Boundary terms in a cluster bound for the extended Hubbard model on a chain with pentagons, hexagons and five sites per cell at n = 1/5

Spin-½ electrons move on an infinite one-dimensional lattice with sites A, B, C, D and E in each cell. Each cell's bonds, with the far end's cell offset in brackets, are of four types:
  α: A–C, B–E
  β: A–E
  γ: B–D, C–D
  δ: A–C(1), B–E(1)
Coordination numbers are 3 for A, B, C and E, and 2 for D.

  H = Σ_bonds [−t T_ij + V n_i n_j] + Σ_sites U d_i,

with T_ij = Σ_σ (c†_iσ c_jσ + h.c.), n_i = n_i↑ + n_i↓ and d_i = n_i↑ n_i↓. Here t = 1, V = −0.5 and U = 3. There are n = 1/5 electrons per site, or 1 per cell, and e is the ground-state energy per site.

Take the cluster A0 B0 C0 D0 E0 C1, with sites numbered 1 to 6 in that order. Sites are named by position, so B1 is site B of cell 1. Which equalities between the means of equivalent operators raise its lower bound on e most, starting from equal weights?

Bounds are rounded outwards (lower ones down, upper ones up). Gaps and percentages come from the printed numbers.

Averaging a ground state over the lattice's symmetries keeps its energy and gives equivalent terms equal means. The equivalent sites are A ~ E and B ~ C. So if a cluster operator h has the same total coefficient, for each type of term, as one cell of H − μ Σ n_i, then 5e − μ = ⟨h⟩, which is at least the lowest level λ of h over all sectors of particle number and Sᶻ. Each bound has its own best μ, and a cluster's means refer to a mixture of the lowest states of h with the right density. The cluster has the bonds α 13 25, β 15, γ 24 34, δ 16. Equal weights give
  h = −(T_13 + T_15 + T_24 + T_25 + T_34) − 2 T_16 + 3(d_1 + d_4 + d_5) + 2(d_2 + d_3 + d_6) − 0.5(n_1 n_3 + n_1 n_5 + n_2 n_4 + n_2 n_5 + n_3 n_4) − n_1 n_6 − μ[(n_1 + n_4 + n_5) + (2/3)(n_2 + n_3 + n_6)],
and e ≥ −0.6073 at μ ≈ −2.90. The largest sector has 400 states. Some of the means that should agree are (uncertified)
  T_13 0.553, T_25 0.164;
  n_1 n_3 0.027, n_2 n_5 0.002;
  T_24 0.127, T_34 0.204;
  n_1 0.415, n_5 0.094;
  n_2 0.072, n_3 0.189, n_6 0.391.

Upper bounds come from trial states. Uncorrelated sites, filled at random so as to minimize just the on-site terms, have energy −0.028. A Hartree–Fock state with no appreciable local spins and about equal densities on equivalent sites gives e ≤ −0.5141. Matrix-product states of bond dimension 16, 40 and 100 give e ≤ −0.5231, −0.5250 and −0.5254. A gap is the distance from a lower bound to −0.5254, relative to the energy −0.028 + 0.5254 = 0.4974 gained over the uncorrelated sites.

If operators F and G are equivalent in the lattice, a multiple of F − G may be added to h, and the best one forces ⟨F⟩ = ⟨G⟩. We write X_ij = Σ_σ (c†_iσ c_jσ + h.c.) n_i,−σ and Y_ij = Σ_σ (c†_iσ c_jσ + h.c.)(n_i,−σ − n_j,−σ)². For the five types of operator whose means disagree most, among simple ones on up to three orbitals, imposing just the most violated relation gives
  T_13 − T_25, with mean 0.389: e ≥ −0.5886;
  n_1 − n_5, with mean 0.321: e ≥ −0.5703;
  n_6 − n_2, with mean 0.319: e ≥ −0.5886;
  T_14 − T_45, with mean 0.156: e ≥ −0.5847;
  T_34 − T_24, with mean 0.077: e ≥ −0.6024.
Each step below makes such trials and keeps the best, reoptimizing all coefficients. An arrow is a translation, and ~ another symmetry.
step | F | G | their sites | ⟨F⟩, ⟨G⟩ before | both after | lower bound | its rise as a share of the starting gap
1 | n_1 | n_5 | A0 ~ E0 | 0.415, 0.094 | 0.252 | −0.5703 | 45%
2 | n_6 | n_2 | C1 ~ B0 | 0.271, 0.172 | 0.220 | −0.5683 | 2.4%
3 | T_12 | T_35 | A0 B0 ~ C0 E0 | 0.458, 0.413 | 0.441 | −0.5678 | 0.6%
4 | X_12 | X_53 | A0 B0 ~ E0 C0 | 0.025, 0.019 | 0.023 | −0.5676 | 0.2%
5 | Y_13 | Y_25 | A0 C0 ~ B0 E0 | 0.041, 0.038 | 0.039 | −0.5676 | 0%

Steps 3, 4 and 5 bring in operators that h did not contain. Rounded to three decimals, the final certificate, at μ = −2.751, adds to h
  0.803(n_1 − n_5) + 0.254(n_6 − n_2) + 0.116(T_12 − T_35) + 0.198(X_12 − X_53) + 0.036(Y_13 − Y_25).
With 0, 1, 2, … electrons the lowest levels are about 0.00, −0.087, −0.087, 0.61, 1.53, 2.82, 4.51, 7.19, 10.17, 14.29, 18.91, 23.59, 28.51. The proved minimum gives e ≥ [−0.0869 − 2.751]/5 ≥ −0.5676.

Optimizing the weights of H's terms imposes 10 relations and gives −0.5676. Whole families, with S_i the spin at i, P_ij = c†_i↑ c†_i↓ c_j↓ c_j↑ + h.c., S_ij = ½ c†_i σ c_j + h.c. (σ being the Pauli matrices) and R_kij = c†_k↑ c†_k↓ (c_i↓ c_j↑ + c_j↓ c_i↑) + h.c., add next to nothing to that. The trials were of T_ij, n_i n_j, S_i·S_j, P_ij, X_ij, Y_ij, n_i d_j, d_i d_j, n_k T_ij, S_k·S_ij, R_kij, d_k T_ij, n_k n_i n_j, n_k S_i·S_j and d_k S_i·S_j, alone and in combination.

The gap 0.0422 of the best bound splits among the terms of H by the difference of their uncertified means:
term | coefficient per site | mean in the bound | in the best trial state | part of the gap
d_i on A and E | 1.2 | 0.0039 | 0.0061 | 0.003
d_i on B and C | 1.2 | 0.0028 | 0.0044 | 0.002
d_i on D | 0.6 | 0.0007 | 0.0012 | 0.0003
T_ij on α bonds | −0.4 | 0.4428 | 0.4102 | 0.013
n_i n_j on α bonds | −0.2 | 0.0151 | 0.0284 | −0.003
T_ij on β bonds | −0.2 | 0.4770 | 0.4579 | 0.004
n_i n_j on β bonds | −0.1 | 0.0183 | 0.0307 | −0.001
T_ij on γ bonds | −0.4 | 0.2927 | 0.2931 | −0.0002
n_i n_j on γ bonds | −0.2 | 0.0063 | 0.0123 | −0.001
T_ij on δ bonds | −0.4 | 0.4434 | 0.3700 | 0.029
n_i n_j on δ bonds | −0.2 | 0.0142 | 0.0331 | −0.004

Result: −0.5676 ≤ e ≤ −0.5254, a gap of 8.5%. The lower bound comes from step 5, as worked above. The best mean-field energy found, −0.5141, is too high by 0.0113 to 0.0535.